Bounds on ground-state properties from bounds on energies

Example 1: fluoramine with its N–H3 and N–H4 bonds stretched to 1.40 Å, in 6-31+G

Fluoramine (FH₂N, SMILES NF), with its N–H3 and N–H4 bonds stretched from 1.02 to 1.40 Å. Its nuclei are fixed at these points, in Å:
N −0.65 0.153 0
F 0.743 0.003 0
H3 −1.069 −0.548 −1.137
H4 −1.069 −0.548 1.137
We keep 14 electrons in 28 localized RHF/6-31+G orbitals, and freeze 4 core electrons. Filled in Hartree–Fock: 1 = sp(N), 2 = σ(N–F), 3 = σ(N–H3), 4 = σ(N–H4), 5 = s(F), 6 = pz(F), 7 = p(F). Empty: 8 = σ*(N–F), 9 = σ*(N–H3), 10 = σ*(N–H4). Outer (empty, and beyond the valence shells): 11–18 = s, s′, px, py, pz, px′, py′, pz′ on N; 19–26 = s, s′, px, py, pz, px′, py′, pz′ on F; 27 = s on H3; 28 = s on H4.

H is the Hamiltonian in these orbitals, defined by its integrals rounded to doubles, and E₀ is its lowest singlet energy, in this finite basis and not the continuum. Energies are in millihartree, measured from the Hartree–Fock energy, rounded to −154.78936 hartree. Hartree–Fock means the solution that our iterations reach, which need not be the lowest. Bounds are proved, rounding errors included, and other numbers are only computed. The bounds are rounded outwards, and the windows between them come from the printed numbers. A solve can stop short of its optimum, usually by under 0.1 millihartree, so two solves of the same program can differ slightly.

A lower bound L comes from a semidefinite program that writes H − L as a sum of squares, plus terms that vanish at this electron number and spin. The P, Q and G conditions supply the squares O†O in which O is a sum of terms a_p a_q (P), of terms a†_p a†_q (Q), or of terms a†_p a_q and a constant (G). The T2′ condition supplies (C + u)†(C + u) + (C + v)(C + v)†, whose three-body parts cancel. Here C is a sum of cubic terms a†_p a_q a_r, and u and v are sums of single annihilators. We use the doublet part of T2′, in which C has spin ½ and is a sum of terms E_pq a_r, where E_pq = a†_p↑ a_q↑ + a†_p↓ a_q↓. The dual program minimizes the energy over one- and two-electron density matrices that give the vanishing terms a zero mean and no allowed square a negative one. No real state need have these relaxed density matrices.

An upper bound comes from a trial state, for which we try two or more choices of orbitals and starting point, suggested by a rough solve with T2′, and keep the most promising. Apart from the bound, we compute the state's second-order perturbation correction, from a random sample of its terms if there are too many to sum. After the rough solve, each solve starts near the trial state's density matrices or from an earlier solution, so a relaxed value that hardly affects the lower bound can stay too close to the trial state's.

A selected-CI trial state of about 1 million determinants in natural orbitals gives E₀ ≤ −301.61, and second-order perturbation theory would lower its energy by 1.4. P, Q and G give E₀ ≥ −363.02, so the window between the bounds is 61.41 wide. Adding T2′ gives E₀ ≥ −305.18, a window of 3.57.

To bound the mean of an observable A, let E(λ) be the lowest singlet energy of H + λ(A − m), where m is the trial state's mean, rounded. Every lowest singlet of H has E(λ) ≤ E₀ + λ(⟨A⟩ − m), and E₀ ≤ U = −301.61. So a lower bound L on E(λ) gives ⟨A⟩ ≥ m − (U − L)/λ if λ > 0, and ⟨A⟩ ≤ m + (U − L)/|λ| if λ < 0.

If the window is W at λ = 0 and L falls by χλ²/2, the best |λ| is √(2W/χ), which bounds ⟨A⟩ to within √(2Wχ). We estimate χ as 2σ²/Δ, where σ² is the squared norm of (A − m)ψ and Δ is its mean excitation energy, both within the determinants of the trial state ψ. Each solve also gives the relaxed mean of A, and so that of H itself, which is L − λ(relaxed mean of A − m). At the best λ this equals U. So we raise |λ| if it lies below U, and lower |λ| if it lies above. For each sign we stop when it is near U, when the relaxed mean of A is nearly at the end of its range, or after four tries.

Observable 1 is the product S·S′ of the spins in the orbitals (σ(N–H4) ± σ*(N–H4))/√2, which lie mostly at the bond's two ends. Its mean is −0.375 in Hartree–Fock and m = −0.483 in the trial state. The relaxed density matrices give −0.496 with P, Q and G, and −0.482 with T2′. Here σ² = 0.12 and Δ = 1200, so χ ≈ 2.0×10⁻⁴.

With P, Q and G, W ≈ 61, so we start at |λ| = 780 and expect ±0.16.
λ | relaxed mean of A | E(λ) ≥ | ⟨A⟩ | relaxed mean of H − U
780 | −0.635 | −436.88 | ≥ m − 135.27/780 ≥ −0.657 | −17
930 | −0.649 | −460.69 | ≥ m − 159.08/930 ≥ −0.655 | −5
−780 | 0.158 | −600.60 | ≤ m + 298.99/780 ≤ −0.099 | 201
−350 | −0.259 | −391.79 | ≤ m + 90.18/350 ≤ −0.225 | −12
So −0.655 ≤ ⟨A⟩ ≤ −0.225.

With T2′, W ≈ 3.6, so we start at |λ| = 190 and expect ±0.038.
λ | relaxed mean of A | E(λ) ≥ | ⟨A⟩ | relaxed mean of H − U
190 | −0.530 | −309.73 | ≥ m − 8.12/190 ≥ −0.526 | 0.8
−190 | −0.423 | −310.73 | ≤ m + 9.12/190 ≤ −0.435 | 2.3
−150 | −0.437 | −308.62 | ≤ m + 7.01/150 ≤ −0.436 | −0.1
So −0.526 ≤ ⟨A⟩ ≤ −0.436.

Observable 2 is the probability n↑n↓ that σ*(N–F) holds two electrons. Its mean is 0.000 in Hartree–Fock and m = 0.018 in the trial state. The relaxed density matrices give 0.030 with P, Q and G, and 0.019 with T2′. Here σ² = 0.018 and Δ = 1500, so χ ≈ 2.4×10⁻⁵.

With P, Q and G, W ≈ 61, so we start at |λ| = 2300 and expect ±0.054.
λ | relaxed mean of A | E(λ) ≥ | ⟨A⟩ | relaxed mean of H − U
2300 | 0.002 | −386.09 | ≥ m − 84.48/2300 ≥ −0.019 | −48
5300 | 0.001 | −436.64 | ≥ m − 135.03/5300 ≥ −0.008 | −45
−2300 | 0.985 | −2005.46 | ≤ m + 1703.85/2300 ≤ 0.759 | 520
−670 | 0.752 | −468.92 | ≤ m + 167.31/670 ≤ 0.268 | 324
−240 | 0.062 | −369.40 | ≤ m + 67.79/240 ≤ 0.301 | −57
−440 | 0.145 | −384.40 | ≤ m + 82.79/440 ≤ 0.207 | −27
So −0.008 ≤ ⟨A⟩ ≤ 0.207. The lower end is no news, as A ≥ 0 in any state.

With T2′, W ≈ 3.6, so we start at |λ| = 550 and expect ±0.013.
λ | relaxed mean of A | E(λ) ≥ | ⟨A⟩ | relaxed mean of H − U
550 | 0.0089 | −308.03 | ≥ m − 6.42/550 ≥ 0.006 | −1.4
730 | 0.0074 | −309.81 | ≥ m − 8.20/730 ≥ 0.006 | −0.5
−550 | 0.1425 | −318.32 | ≤ m + 16.71/550 ≤ 0.049 | 51.8
−120 | 0.024 | −305.55 | ≤ m + 3.94/120 ≤ 0.051 | −3.2
−250 | 0.031 | −306.76 | ≤ m + 5.15/250 ≤ 0.039 | −1.9
−290 | 0.034 | −307.35 | ≤ m + 5.74/290 ≤ 0.038 | −1.1
So 0.006 ≤ ⟨A⟩ ≤ 0.038.

Observable 3 is the occupation of sp(N). Its mean is 2.000 in Hartree–Fock and m = 1.959 in the trial state. The relaxed density matrices give 1.920 with P, Q and G, and 1.955 with T2′. Here σ² = 0.056 and Δ = 1600, so χ ≈ 7.0×10⁻⁵.

With P, Q and G, W ≈ 61, so we start at |λ| = 1300 and expect ±0.092.
λ | relaxed mean of A | E(λ) ≥ | ⟨A⟩ | relaxed mean of H − U
1300 | 0.095 | −1999.67 | ≥ m − 1698.06/1300 ≥ 0.652 | 725
320 | 1.178 | −455.69 | ≥ m − 154.08/320 ≥ 1.477 | 96
190 | 1.695 | −383.63 | ≥ m − 82.02/190 ≥ 1.527 | −32
240 | 1.455 | −402.19 | ≥ m − 100.58/240 ≥ 1.539 | 20
−1300 | 1.989 | −381.38 | ≤ m + 79.77/1300 ≤ 2.021 | −41
−2400 | 1.994 | −417.49 | ≤ m + 115.88/2400 ≤ 2.008 | −32
−3600 | 1.996 | −461.12 | ≤ m + 159.51/3600 ≤ 2.004 | −26
−4800 | 1.998 | −506.69 | ≤ m + 205.08/4800 ≤ 2.002 | −18
So 1.539 ≤ ⟨A⟩ ≤ 2.002. The upper end is no news, as A ≤ 2 in any state.

With T2′, W ≈ 3.6, so we start at |λ| = 320 and expect ±0.022.
λ | relaxed mean of A | E(λ) ≥ | ⟨A⟩ | relaxed mean of H − U
320 | 1.179 | −370.73 | ≥ m − 69.12/320 ≥ 1.743 | 180.5
37 | 1.948 | −305.45 | ≥ m − 3.84/37 ≥ 1.855 | −3.4
99 | 1.931 | −306.60 | ≥ m − 4.99/99 ≥ 1.908 | −2.2
130 | 1.915 | −307.71 | ≥ m − 6.10/130 ≥ 1.912 | −0.4
−320 | 1.978 | −308.33 | ≤ m + 6.72/320 ≤ 1.980 | −0.6
−370 | 1.9792 | −309.30 | ≤ m + 7.69/370 ≤ 1.980 | −0.2
So 1.912 ≤ ⟨A⟩ ≤ 1.980.

Observable 4 is the number of electrons in the outer orbitals. Its mean is 0.000 in Hartree–Fock and m = 0.087 in the trial state. The relaxed density matrices give 0.125 with P, Q and G, and 0.092 with T2′. Here σ² = 0.14 and Δ = 3400, so χ ≈ 8.2×10⁻⁵.

With P, Q and G, W ≈ 61, so we start at |λ| = 1200 and expect ±0.10.
λ | relaxed mean of A | E(λ) ≥ | ⟨A⟩ | relaxed mean of H − U
1200 | 0.040 | −385.70 | ≥ m − 84.09/1200 ≥ 0.016 | −28
1700 | 0.030 | −411.95 | ≥ m − 110.34/1700 ≥ 0.022 | −13
1900 | 0.027 | −423.62 | ≥ m − 122.01/1900 ≥ 0.022 | −8
−1200 | 7.377 | −4048.44 | ≤ m + 3746.83/1200 ≤ 3.210 | 5001
−120 | 0.161 | −369.53 | ≤ m + 67.92/120 ≤ 0.653 | −59
−320 | 0.732 | −408.11 | ≤ m + 106.50/320 ≤ 0.420 | 100
−260 | 0.295 | −386.65 | ≤ m + 85.04/260 ≤ 0.415 | −31
So 0.022 ≤ ⟨A⟩ ≤ 0.415.

With T2′, W ≈ 3.6, so we start at |λ| = 300 and expect ±0.024.
λ | relaxed mean of A | E(λ) ≥ | ⟨A⟩ | relaxed mean of H − U
300 | 0.064 | −308.43 | ≥ m − 6.82/300 ≥ 0.064 | 0.1
−300 | 0.243 | −318.57 | ≤ m + 16.96/300 ≤ 0.144 | 29.8
−88 | 0.106 | −306.20 | ≤ m + 4.59/88 ≤ 0.140 | −2.9
−150 | 0.121 | −307.82 | ≤ m + 6.21/150 ≤ 0.129 | −1.1
−170 | 0.127 | −308.56 | ≤ m + 6.95/170 ≤ 0.128 | −0.2
So 0.064 ≤ ⟨A⟩ ≤ 0.128.

Observable 5 is the number of electrons in the orbitals that Hartree–Fock leaves empty. Its mean is 0.000 in Hartree–Fock and m = 0.320 in the trial state. The relaxed density matrices give 0.434 with P, Q and G, and 0.335 with T2′. Here σ² = 0.61 and Δ = 1900, so χ ≈ 6.4×10⁻⁴.

With P, Q and G, W ≈ 61, so we start at |λ| = 440 and expect ±0.28.
λ | relaxed mean of A | E(λ) ≥ | ⟨A⟩ | relaxed mean of H − U
440 | 0.155 | −394.28 | ≥ m − 92.67/440 ≥ 0.109 | −20
550 | 0.133 | −413.71 | ≥ m − 112.10/550 ≥ 0.116 | −9
−440 | 4.368 | −1147.45 | ≤ m + 845.84/440 ≤ 2.243 | 935
−95 | 0.733 | −385.47 | ≤ m + 83.86/95 ≤ 1.203 | −45
−150 | 1.154 | −418.51 | ≤ m + 116.90/150 ≤ 1.100 | 8
So 0.116 ≤ ⟨A⟩ ≤ 1.100.

With T2′, W ≈ 3.6, so we start at |λ| = 110 and expect ±0.068.
λ | relaxed mean of A | E(λ) ≥ | ⟨A⟩ | relaxed mean of H − U
110 | 0.239 | −309.44 | ≥ m − 7.83/110 ≥ 0.248 | 1.1
95 | 0.248 | −308.29 | ≥ m − 6.68/95 ≥ 0.249 | 0.2
−110 | 0.604 | −318.37 | ≤ m + 16.76/110 ≤ 0.473 | 14.5
−45 | 0.406 | −307.34 | ≤ m + 5.73/45 ≤ 0.448 | −1.9
−60 | 0.437 | −308.85 | ≤ m + 7.24/60 ≤ 0.441 | −0.2
So 0.249 ≤ ⟨A⟩ ≤ 0.441.

Observable 6 is the bond order, half the occupation of σ(N–F) minus half that of σ*(N–F). Its mean is 1.000 in Hartree–Fock and m = 0.942 in the trial state. The relaxed density matrices give 0.925 with P, Q and G, and 0.940 with T2′. Here σ² = 0.079 and Δ = 2000, so χ ≈ 7.9×10⁻⁵.

With P, Q and G, W ≈ 61, so we start at |λ| = 1200 and expect ±0.098.
λ | relaxed mean of A | E(λ) ≥ | ⟨A⟩ | relaxed mean of H − U
1200 | −0.734 | −1357.02 | ≥ m − 1055.41/1200 ≥ 0.062 | 956
260 | 0.848 | −375.32 | ≥ m − 73.71/260 ≥ 0.658 | −49
450 | 0.611 | −410.67 | ≥ m − 109.06/450 ≥ 0.699 | 40
390 | 0.725 | −394.35 | ≥ m − 92.74/390 ≥ 0.704 | −8
−1200 | 0.978 | −386.55 | ≤ m + 84.94/1200 ≤ 1.013 | −42
−2200 | 0.987 | −427.64 | ≤ m + 126.03/2200 ≤ 1.000 | −27
−3000 | 0.990 | −464.91 | ≤ m + 163.30/3000 ≤ 0.997 | −19
−3700 | 0.992 | −499.26 | ≤ m + 197.65/3700 ≤ 0.996 | −13
So 0.704 ≤ ⟨A⟩ ≤ 0.996.

With T2′, W ≈ 3.6, so we start at |λ| = 300 and expect ±0.024.
λ | relaxed mean of A | E(λ) ≥ | ⟨A⟩ | relaxed mean of H − U
300 | 0.864 | −314.23 | ≥ m − 12.62/300 ≥ 0.899 | 10.8
140 | 0.919 | −306.82 | ≥ m − 5.21/140 ≥ 0.904 | −2.0
180 | 0.909 | −307.93 | ≥ m − 6.32/180 ≥ 0.906 | −0.4
−300 | 0.961 | −308.22 | ≤ m + 6.61/300 ≤ 0.965 | −0.9
−350 | 0.964 | −309.25 | ≤ m + 7.64/350 ≤ 0.964 | 0.1
So 0.906 ≤ ⟨A⟩ ≤ 0.964.

Example 2: fluoramine, in 6-31G

The definitions and methods carry over from above, with every symbol now referring to this example.

Fluoramine (FH₂N, SMILES NF). Its nuclei are fixed at these points, in Å:
N −0.663 0.132 0
F 0.731 −0.019 0
H3 −0.969 −0.38 −0.83
H4 −0.969 −0.38 0.83
We keep 14 electrons in 20 localized RHF/6-31G orbitals, and freeze 4 core electrons. Filled in Hartree–Fock: 1 = sp(N), 2 = σ(N–F), 3 = σ(N–H3), 4 = σ(N–H4), 5 = s(F), 6 = pz(F), 7 = p(F). Empty: 8 = σ*(N–F), 9 = σ*(N–H3), 10 = σ*(N–H4). Outer (empty, and beyond the valence shells): 11–14 = s, px, py, pz on N; 15–18 = s, px, py, pz on F; 19 = s on H3; 20 = s on H4.

Energies are in millihartree, measured from the Hartree–Fock energy, rounded to −154.90795 hartree.

A selected-CI trial state of about 1 million determinants in localized orbitals gives E₀ ≤ −250.97, and second-order perturbation theory would lower its energy by 0.34. P, Q and G give E₀ ≥ −300.24, so the window between the bounds is 49.27 wide. Adding T2′ gives E₀ ≥ −252.57, a window of 1.60.

Every lowest singlet of H has E(λ) ≤ E₀ + λ(⟨A⟩ − m), and E₀ ≤ U = −250.97.

Observable 1 is the ionic weight, the sum of n↑n↓ over the orbitals (σ(N–F) ± σ*(N–F))/√2, which lie mostly at the bond's two ends. Its mean is 0.500 in Hartree–Fock and m = 0.397 in the trial state. The relaxed density matrices give 0.394 with P, Q and G, and 0.397 with T2′. Here σ² = 0.25 and Δ = 1800, so χ ≈ 2.8×10⁻⁴.

With P, Q and G, W ≈ 49, so we start at |λ| = 590 and expect ±0.17.
λ | relaxed mean of A | E(λ) ≥ | ⟨A⟩ | relaxed mean of H − U
590 | 0.229 | −357.02 | ≥ m − 106.05/590 ≥ 0.217 | −7
−590 | 1.914 | −677.20 | ≤ m + 426.23/590 ≤ 1.120 | 469
−160 | 0.500 | −307.44 | ≤ m + 56.47/160 ≤ 0.750 | −40
−270 | 0.649 | −325.50 | ≤ m + 74.53/270 ≤ 0.674 | −6
So 0.217 ≤ ⟨A⟩ ≤ 0.674.

With T2′, W ≈ 1.6, so we start at |λ| = 110 and expect ±0.030.
λ | relaxed mean of A | E(λ) ≥ | ⟨A⟩ | relaxed mean of H − U
110 | 0.362 | −254.53 | ≥ m − 3.56/110 ≥ 0.364 | 0.3
−110 | 0.435 | −254.62 | ≤ m + 3.65/110 ≤ 0.431 | 0.5
−93 | 0.429 | −254.02 | ≤ m + 3.05/93 ≤ 0.430 | −0.1
So 0.364 ≤ ⟨A⟩ ≤ 0.430.

Observable 2 is the dipole moment along x, in atomic units, with the nuclei and any core included. Its mean is −0.862 in Hartree–Fock and m = −0.722 in the trial state. The relaxed density matrices give −0.678 with P, Q and G, and −0.719 with T2′. Here σ² = 4.0 and Δ = 840, so χ ≈ 0.0095.

With P, Q and G, W ≈ 49, so we start at |λ| = 100 and expect ±0.96.
λ | relaxed mean of A | E(λ) ≥ | ⟨A⟩ | relaxed mean of H − U
100 | −1.766 | −351.92 | ≥ m − 100.95/100 ≥ −1.732 | 3
−100 | 0.649 | −368.41 | ≤ m + 117.44/100 ≤ 0.453 | 20
−83 | 0.402 | −347.28 | ≤ m + 96.31/83 ≤ 0.439 | −3
So −1.732 ≤ ⟨A⟩ ≤ 0.439.

With T2′, W ≈ 1.6, so we start at |λ| = 18 and expect ±0.17.
λ | relaxed mean of A | E(λ) ≥ | ⟨A⟩ | relaxed mean of H − U
18 | −0.929 | −254.41 | ≥ m − 3.44/18 ≥ −0.914 | 0.3
−18 | −0.503 | −254.56 | ≤ m + 3.59/18 ≤ −0.522 | 0.4
So −0.914 ≤ ⟨A⟩ ≤ −0.522.

Observable 3 is the number of electrons in the orbitals that Hartree–Fock leaves empty. Its mean is 0.000 in Hartree–Fock and m = 0.180 in the trial state. The relaxed density matrices give 0.243 with P, Q and G, and 0.185 with T2′. Here σ² = 0.35 and Δ = 2800, so χ ≈ 2.5×10⁻⁴.

With P, Q and G, W ≈ 49, so we start at |λ| = 630 and expect ±0.16.
λ | relaxed mean of A | E(λ) ≥ | ⟨A⟩ | relaxed mean of H − U
630 | 0.096 | −319.81 | ≥ m − 68.84/630 ≥ 0.070 | −16
780 | 0.083 | −333.39 | ≥ m − 82.42/780 ≥ 0.074 | −7
−630 | 4.352 | −1447.70 | ≤ m + 1196.73/630 ≤ 2.080 | 1432
−97 | 0.326 | −309.87 | ≤ m + 58.90/97 ≤ 0.788 | −45
−210 | 0.716 | −341.49 | ≤ m + 90.52/210 ≤ 0.612 | 22
−180 | 0.524 | −328.47 | ≤ m + 77.50/180 ≤ 0.611 | −16
So 0.074 ≤ ⟨A⟩ ≤ 0.611.

With T2′, W ≈ 1.6, so we start at |λ| = 110 and expect ±0.028.
λ | relaxed mean of A | E(λ) ≥ | ⟨A⟩ | relaxed mean of H − U
110 | 0.152 | −254.01 | ≥ m − 3.04/110 ≥ 0.152 | 0.0
−110 | 0.238 | −255.71 | ≤ m + 4.74/110 ≤ 0.224 | 1.6
−75 | 0.217 | −254.06 | ≤ m + 3.09/75 ≤ 0.222 | −0.3
So 0.152 ≤ ⟨A⟩ ≤ 0.222.

Observable 4 is the occupation of σ(N–H3). Its mean is 2.000 in Hartree–Fock and m = 1.972 in the trial state. The relaxed density matrices give 1.965 with P, Q and G, and 1.971 with T2′. Here σ² = 0.045 and Δ = 2300, so χ ≈ 3.9×10⁻⁵.

With P, Q and G, W ≈ 49, so we start at |λ| = 1600 and expect ±0.062.
λ | relaxed mean of A | E(λ) ≥ | ⟨A⟩ | relaxed mean of H − U
1600 | 0.068 | −2025.64 | ≥ m − 1774.67/1600 ≥ 0.862 | 1272
260 | 1.938 | −304.95 | ≥ m − 53.98/260 ≥ 1.764 | −45
570 | 1.578 | −342.65 | ≥ m − 91.68/570 ≥ 1.811 | 133
430 | 1.877 | −314.75 | ≥ m − 63.78/430 ≥ 1.823 | −23
−1600 | 1.991 | −317.63 | ≤ m + 66.66/1600 ≤ 2.014 | −36
−3300 | 1.996 | −354.73 | ≤ m + 103.76/3300 ≤ 2.004 | −25
−4900 | 1.997 | −394.12 | ≤ m + 143.15/4900 ≤ 2.002 | −21
−6400 | 1.9982 | −432.79 | ≤ m + 181.82/6400 ≤ 2.001 | −14
So 1.823 ≤ ⟨A⟩ ≤ 2.001. The upper end is no news, as A ≤ 2 in any state.

With T2′, W ≈ 1.6, so we start at |λ| = 290 and expect ±0.011.
λ | relaxed mean of A | E(λ) ≥ | ⟨A⟩ | relaxed mean of H − U
290 | 1.9470 | −255.67 | ≥ m − 4.70/290 ≥ 1.955 | 2.6
170 | 1.9604 | −253.55 | ≥ m − 2.58/170 ≥ 1.956 | −0.6
200 | 1.9578 | −253.94 | ≥ m − 2.97/200 ≥ 1.957 | −0.1
−290 | 1.9804 | −253.81 | ≤ m + 2.84/290 ≤ 1.982 | −0.4
−340 | 1.9815 | −254.25 | ≤ m + 3.28/340 ≤ 1.982 | 0.0
So 1.957 ≤ ⟨A⟩ ≤ 1.982.

Observable 5 is the number of electrons in the outer orbitals. Its mean is 0.000 in Hartree–Fock and m = 0.073 in the trial state. The relaxed density matrices give 0.096 with P, Q and G, and 0.075 with T2′. Here σ² = 0.12 and Δ = 3800, so χ ≈ 6.3×10⁻⁵.

With P, Q and G, W ≈ 49, so we start at |λ| = 1200 and expect ±0.079.
λ | relaxed mean of A | E(λ) ≥ | ⟨A⟩ | relaxed mean of H − U
1200 | 0.037 | −317.26 | ≥ m − 66.29/1200 ≥ 0.017 | −23
1700 | 0.028 | −337.68 | ≥ m − 86.71/1700 ≥ 0.021 | −10
1900 | 0.025 | −346.94 | ≥ m − 95.97/1900 ≥ 0.022 | −5
−1200 | 4.573 | −1612.18 | ≤ m + 1361.21/1200 ≤ 1.208 | 4039
−120 | 0.111 | −303.84 | ≤ m + 52.87/120 ≤ 0.514 | −48
−360 | 0.159 | −318.03 | ≤ m + 67.06/360 ≤ 0.260 | −36
−470 | 0.200 | −329.55 | ≤ m + 78.58/470 ≤ 0.241 | −19
So 0.022 ≤ ⟨A⟩ ≤ 0.241.

With T2′, W ≈ 1.6, so we start at |λ| = 230 and expect ±0.014.
λ | relaxed mean of A | E(λ) ≥ | ⟨A⟩ | relaxed mean of H − U
230 | 0.0602 | −253.90 | ≥ m − 2.93/230 ≥ 0.060 | 0.0
−230 | 0.0980 | −255.48 | ≤ m + 4.51/230 ≤ 0.093 | 1.2
−170 | 0.0909 | −254.20 | ≤ m + 3.23/170 ≤ 0.092 | −0.2
So 0.060 ≤ ⟨A⟩ ≤ 0.092.

Observable 6 is the kinetic energy of the electrons that aren't frozen, in hartree. Its mean is 36.226 in Hartree–Fock and m = 36.451 in the trial state. The relaxed density matrices give 36.497 with P, Q and G, and 36.457 with T2′. Here σ² = 67 and Δ = 2600, so χ ≈ 0.052.

With P, Q and G, W ≈ 49, so we start at |λ| = 43 and expect ±2.3.
λ | relaxed mean of A | E(λ) ≥ | ⟨A⟩ | relaxed mean of H − U
43 | 34.128 | −349.89 | ≥ m − 98.92/43 ≥ 34.150 | 1
−43 | 39.046 | −356.45 | ≤ m + 105.48/43 ≤ 38.905 | 6
So 34.150 ≤ ⟨A⟩ ≤ 38.905.

With T2′, W ≈ 1.6, so we start at |λ| = 7.8 and expect ±0.41.
λ | relaxed mean of A | E(λ) ≥ | ⟨A⟩ | relaxed mean of H − U
7.8 | 36.013 | −254.26 | ≥ m − 3.29/7.8 ≥ 36.029 | 0.1
−7.8 | 36.908 | −254.37 | ≤ m + 3.40/7.8 ≤ 36.887 | 0.2
So 36.029 ≤ ⟨A⟩ ≤ 36.887.